The one-dimensional soft-Coulomb model of H–He–H

Four electrons on a continuous line repel by w(r) = 1/√(r² + 2.25), in atomic units. Fixed nuclei of charges 1, 2 and 1 at x = −1.5, 0 and 1.5 attract each with v(x) = −1/√((x + 1.5)² + 2.25) − 2/√(x² + 2.25) − 1/√((x − 1.5)² + 2.25). E is the lowest singlet. Nuclear repulsion is not included.

Bounds, including those on v and orbital energies, are rounded outwards (lower ones down, upper ones up). Gaps come from the printed numbers.

Cutting the line at ±15 with Neumann conditions can only lower E, and v ≥ −0.267 outside. With one, two, three or four electrons out there, their repulsion dropped and the rest bounded as below, the energy is at least −4.143 − 0.267 = −4.410, −3.451 − 2 × 0.267 = −3.985, −1.987 − 3 × 0.267 = −2.788 or −4 × 0.267 = −1.068. So a lower bound for |x| < 15 holds on the whole line, up to −4.410.

At the nuclei, v(0) = −1/√4.5 − 4/3 − 1/√4.5 = −2.276 and v(1.5) = −1/√11.25 − 2/√4.5 − 2/3 = −1.908. Inside the cuts, orbitals 1 to 5 have energies of at least −1.987, −1.481, −1.088, −0.801, −0.609. Dropping w gives E ≥ −2 × 1.987 − 2 × 1.481 = −6.936.

A preliminary trial state gives E ≤ −4.45. Bazley's inequality w ≥ P[P(w + c)⁻¹P]⁻¹P − c holds for any projection P and shift c > 0. If P keeps the orbital products with energy under the cutoff −4.45 + 6c, all others stay at or above −4.45, and a finite matrix gives the bound. Projected singly, the pairs in the orbitals (1,1,2,2), even or odd under exchange, would trade means for harmonic means:
pair | number | ⟨w⟩ | 1/⟨1/(w + 0.02)⟩ − 0.02
(1,1) even | 1 | 0.537 | 0.508
(1,2) odd | 3 | 0.452 − 0.068 ≈ 0.384 | 0.356
(1,2) even | 1 | 0.452 + 0.068 ≈ 0.520 | 0.483
(2,2) even | 1 | 0.429 | 0.364
First order is about −6.936 + 0.537 + 3 × 0.384 + 0.520 + 0.429 ≈ −4.298. The cutoff −4.33 keeps 160 singlets and gives −4.466. The best trial state's main configurations in the first eight orbitals have these uncertified weights.
orbitals | energy | in that matrix's lowest state | in the best trial state
(1,1,2,2) | −2 × 1.987 − 2 × 1.481 = −6.936 | 0.7222 | 0.7188
(1,1,2,4) | −2 × 1.987 − 1.481 − 0.801 = −6.256 | 0.1949 | 0.1965
(1,2,2,3) | −1.987 − 2 × 1.481 − 1.088 = −6.037 | 0.0456 | 0.0467
(1,1,3,3) | −2 × 1.987 − 2 × 1.088 = −6.150 | 0.0245 | 0.0246
(1,1,4,4) | −2 × 1.987 − 2 × 0.801 = −5.576 | 0.0049 | 0.0050
(1,2,3,4) | −1.987 − 1.481 − 1.088 − 0.801 = −5.357 | 0.0021 | 0.0023
(1,1,3,5) | −2 × 1.987 − 1.088 − 0.609 = −5.671 | 0.0021 | 0.0020
all others | – | 0.0037 | 0.0041

Rayleigh–Ritz with walls at ±15 gives upper bounds, and gaps are relative to w's effect, 2.47.
c | cutoff | Neumann states | lower | upper | gap | time
0.02 | −4.33 | 160 | −4.4659 | −4.4607 | 0.21% | 90 ms
0.15 | −3.55 | 486 | −4.4627 | −4.4611 | 0.065% | 0.24 s
0.3 | −2.65 | 1390 | −4.46181 | −4.46127 | 0.022% | 1.3 s
So −4.46181 ≤ E ≤ −4.46127. Removing electrons in turn (the least spin is lowest, by Lieb–Mattis) leaves [H–He–H]⁺ in [−4.14242, −4.14203], costing 0.31885 to 0.31978, then [H–He–H]²⁺ in [−3.45030, −3.45029], costing 0.69173 to 0.69213, then [H–He–H]³⁺ in [−1.98691, −1.98690], costing 1.46338 to 1.46340.

Moving the three nuclei gives:
spacings | nuclear repulsion | that plus E
0.5, 0.5 | 4w(0.5) + w(1) = 3.0845 | [−1.6865, −1.6849]
1, 1 | 4w(1) + w(2) = 2.6188 | [−2.0216, −2.0202]
1.5, 1.5 | 4w(1.5) + w(3) = 2.1837605 | [−2.27805, −2.27750]
2, 2 | 4w(2) + w(4) = 1.8341 | [−2.4294, −2.4279]
3, 3 | 4w(3) + w(6) = 1.3543 | [−2.5188, −2.5172]
The total falls at each step outwards.